Order of two Bloch levels at Γ in a body-centred tetragonal lattice with space group I4₁md

A particle in the infinite continuum has H = −∇² + V, with

V = 1.5 C₁ − C₂
C₁ = cos x sin z + cos y cos z
C₂ = cos 2x sin 2z − cos 2y sin 2z

The coordinates are the phases bᵢ·r of the conventional cell's reciprocal basis, so ∇² = ∂x² + ∂y² + 0.75∂z², with energies in units of ħ²b₁²/2m. Reciprocal vectors G = (h, j, l) have integer entries with h + j + l even, and |G|² = h² + j² + 0.75l².

At Bloch vector k = (0, 0, 0), sector A is odd under (x, y, z) → (−x, y, z) and (y, x + π, z + π/2). Sector B is even under (−x, y, z) and (y, x + π, z + π/2). Bound their lowest levels, E_A and E_B, and Δ = E_B − E_A.

Bounds are rounded outwards (lower ones down, upper ones up). Percentages, and bounds on Δ for this V, come from the printed numbers.

Term by term V ≥ −(1.5×2 + 1×2) = −5, and subdividing the cell proves V ≥ v = −3.24.

Sector A has symmetrized waves of kinetic energy 2, 5.75, 5.75, …, of which twelve are needed.

function | kinetic energy t | mean square
f₁ = sin x sin y | 2 | 1/4
f₂ = sin 2x sin y cos z − sin x sin 2y sin z | 5.75 | 1/4
f₃ = sin 2x sin y sin z + sin x sin 2y cos z | 5.75 | 1/4
f₄ = sin 3x sin y + sin x sin 3y | 10 | 1/2
f₅ = sin 2x sin 2y sin 2z | 11 | 1/8
f₆ = sin 2x sin y cos 3z + sin x sin 2y sin 3z | 11.75 | 1/4
f₇ = sin 3x sin y cos 2z − sin x sin 3y cos 2z | 13 | 1/4
f₈ = sin 3x sin y sin 2z − sin x sin 3y sin 2z | 13 | 1/4
f₉ = sin 3x sin 2y sin z − sin 2x sin 3y cos z | 13.75 | 1/4
f₁₀ = sin 4x sin y cos z − sin x sin 4y sin z | 17.75 | 1/4
f₁₁ = sin 3x sin 2y sin 3z + sin 2x sin 3y cos 3z | 19.75 | 1/4
f₁₂ = sin 4x sin y cos 3z + sin x sin 4y sin 3z | 23.75 | 1/4

C₁f₁ = (1/2) f₃
C₂f₁ = (1/2) f₈
Vf₁ = 0.75 f₃ − 0.5 f₈
C₁f₃ = (1/2) f₁ + (1/4) f₄ + (1/2) f₅ − (1/4) f₇
C₂f₃ = (1/4) f₂ − (1/4) f₆ + (1/4) f₉ + (1/4) f₁₀ + (1/4) f₁₁ − (1/4) f₁₂
Vf₃ = 0.75 f₁ − 0.25 f₂ + 0.375 f₄ + 0.75 f₅ + 0.25 f₆ − 0.375 f₇ − 0.25 f₉ − 0.25 f₁₀ − 0.25 f₁₁ + 0.25 f₁₂

So f₁ has energy θ = 2, and squared couplings (after normalization) w₃ = 0.75² = 0.5625 and w₈ = 0.5² = 0.25. Orthogonal to f₁ and f₃, H ≥ t + v ≥ 5.75 − 3.24 = 2.51. So E = 1.816 is a lower bound if the Schur complement of H − E on f₁ and f₃ is nonnegative. Each other function lowers that by at most the product of its couplings over t + v − E, which leaves 1/4 × [[a, b], [b, c]], with
a = 0.184 − 0.25/7.944 ≥ 0.1525
c = 3.934 − 0.0625/0.694 − 0.28125/4.944 − 0.28125/5.944 − 0.0625/6.694 − 0.140625/7.944 − 0.0625/8.694 − 0.0625/12.694 − 0.0625/14.694 − 0.0625/18.694 ≥ 3.6929
b = 0.75
As a > 0 and ac ≥ b², E_A ≥ 1.816. From above, f₁ + u f₃ has energy (2 + 1.5 u + 5.75 u²)/(1 + u²), and u = −0.19 gives E_A ≤ 1.856.

Sector B starts at t = 0, 1.75, 1.75, …, of which twelve are needed.

function | t | mean square
g₁ = 1 | 0 | 1
g₂ = cos x cos z − cos y sin z | 1.75 | 1/2
g₃ = cos x sin z + cos y cos z | 1.75 | 1/2
g₄ = cos 2x + cos 2y | 4 | 1
g₅ = cos x cos y sin 2z | 5 | 1/8
g₆ = cos 2x cos y sin z − cos x cos 2y cos z | 5.75 | 1/4
g₇ = cos 2x cos 2z − cos 2y cos 2z | 7 | 1/2
g₈ = cos 2x sin 2z − cos 2y sin 2z | 7 | 1/2
g₉ = cos x cos 3z + cos y sin 3z | 7.75 | 1/2
g₁₀ = cos 3x cos z − cos 3y sin z | 9.75 | 1/2
g₁₁ = cos 2x cos y sin 3z + cos x cos 2y cos 3z | 11.75 | 1/4
g₁₂ = cos 3x cos 3z + cos 3y sin 3z | 15.75 | 1/2

C₁g₁ = g₃
C₂g₁ = g₈
Vg₁ = 1.5 g₃ − g₈
C₁g₃ = (1/2) g₁ + (1/4) g₄ + g₅ − (1/4) g₇
C₂g₃ = (1/4) g₂ + (1/2) g₆ − (1/4) g₉ + (1/4) g₁₀ + (1/2) g₁₁ − (1/4) g₁₂
Vg₃ = 0.75 g₁ − 0.25 g₂ + 0.375 g₄ + 1.5 g₅ − 0.5 g₆ − 0.375 g₇ + 0.25 g₉ − 0.25 g₁₀ − 0.5 g₁₁ + 0.25 g₁₂

Here θ = 0, and w₃ = 1.5²/2 = 1.125 and w₈ = 1²/2 = 0.5. Keeping g₁ and g₃, with E = −1.52 below 1.75 − 3.24:
a = 1.52 − 0.5/5.28 ≥ 1.425
c = 1.635 − 0.03125/0.03 − 0.140625/2.28 − 0.28125/3.28 − 0.0625/4.03 − 0.0703125/5.28 − 0.03125/6.03 − 0.03125/8.03 − 0.0625/10.03 − 0.03125/14.03 ≥ 0.399
b = 0.75
As a > 0 and ac ≥ b², E_B ≥ −1.52. From above, g₁ + u g₃ has energy (1.5 u + 0.875 u²)/(1 + 0.5 u²), and u = −0.67 gives E_B ≤ −0.49.

So far −3.376 ≤ Δ ≤ −2.306, which already puts B lower. Now let P project on a sector's n functions of least kinetic energy, listed above or not. Ritz's upper bound ignores the rest. Schur's lower bound keeps the couplings to them, but lowers V to −3.24 among them. Aronszajn's lowers W = V + 3.24 ≥ 0 to WP(PWP)⁻¹PW, and also bounds the second level, which Temple's inequality needs.

sector | n | Ritz (upper) | Schur | Aronszajn | Temple | (upper − best lower)/splitting | time
A | 1 | 2.00 | 1.44 | 1.50 | 0.40 | 20% | 4 ms
A | 3 | 1.855 | 1.818 | 1.819 | 1.773 | 1.5% | 4 ms
A | 8 | 1.853 | 1.819 | 1.819 | 1.778 | 1.4% | 5 ms
A | 19 | 1.82831 | 1.82802 | 1.82802 | 1.82680 | 0.012% | 7 ms
A | 43 | 1.8280644 | 1.8280593 | 1.8280593 | 1.8280186 | 0.00021% | 8 ms
B | 1 | 0.00 | −2.06 | −1.79 | no bound | 73% | 4 ms
B | 3 | −0.50 | −0.72 | −0.69 | −1.07 | 7.8% | 4 ms
B | 8 | −0.54 | −0.66 | −0.65 | −0.82 | 4.5% | 4 ms
B | 18 | −0.6122 | −0.6147 | −0.6146 | −0.6277 | 0.098% | 5 ms
B | 40 | −0.614132 | −0.614235 | −0.614233 | −0.615198 | 0.0041% | 9 ms
B | 90 | −0.61422231 | −0.61422259 | −0.61422259 | −0.61422766 | 1.1×10⁻⁵% | 24 ms

Hence −2.44228699 ≤ Δ ≤ −2.44228161, and B is lower. Among all the levels at this k (uncertified), E_A is band 9 and E_B is band 1.

First-order perturbation theory gives Δ = −2. Second order gives 2 − 0.5625/3.75 − 0.25/11 ≈ 1.827273 for A, which is provably too low, by about 0.032% of |Δ|. For B it gives 0 − 1.125/1.75 − 0.5/7 ≈ −0.714286, which is provably too low, by about 4.1% of |Δ|.

With λV in place of V, the two unrounded second-order sums predict Δ ≈ −2 − 0.5416 λ².

λ | predicted | certified Δ
−1 | −2.54 | [−2.45, −2.44]
0.25 | −2.03 | [−2.04, −2.03]
0.5 | −2.14 | [−2.13, −2.12]
1 | −2.54 | [−2.45, −2.44]
2 | −4.17 | [−3.28, −3.27]
4 | −10.7 | [−4.91, −4.90]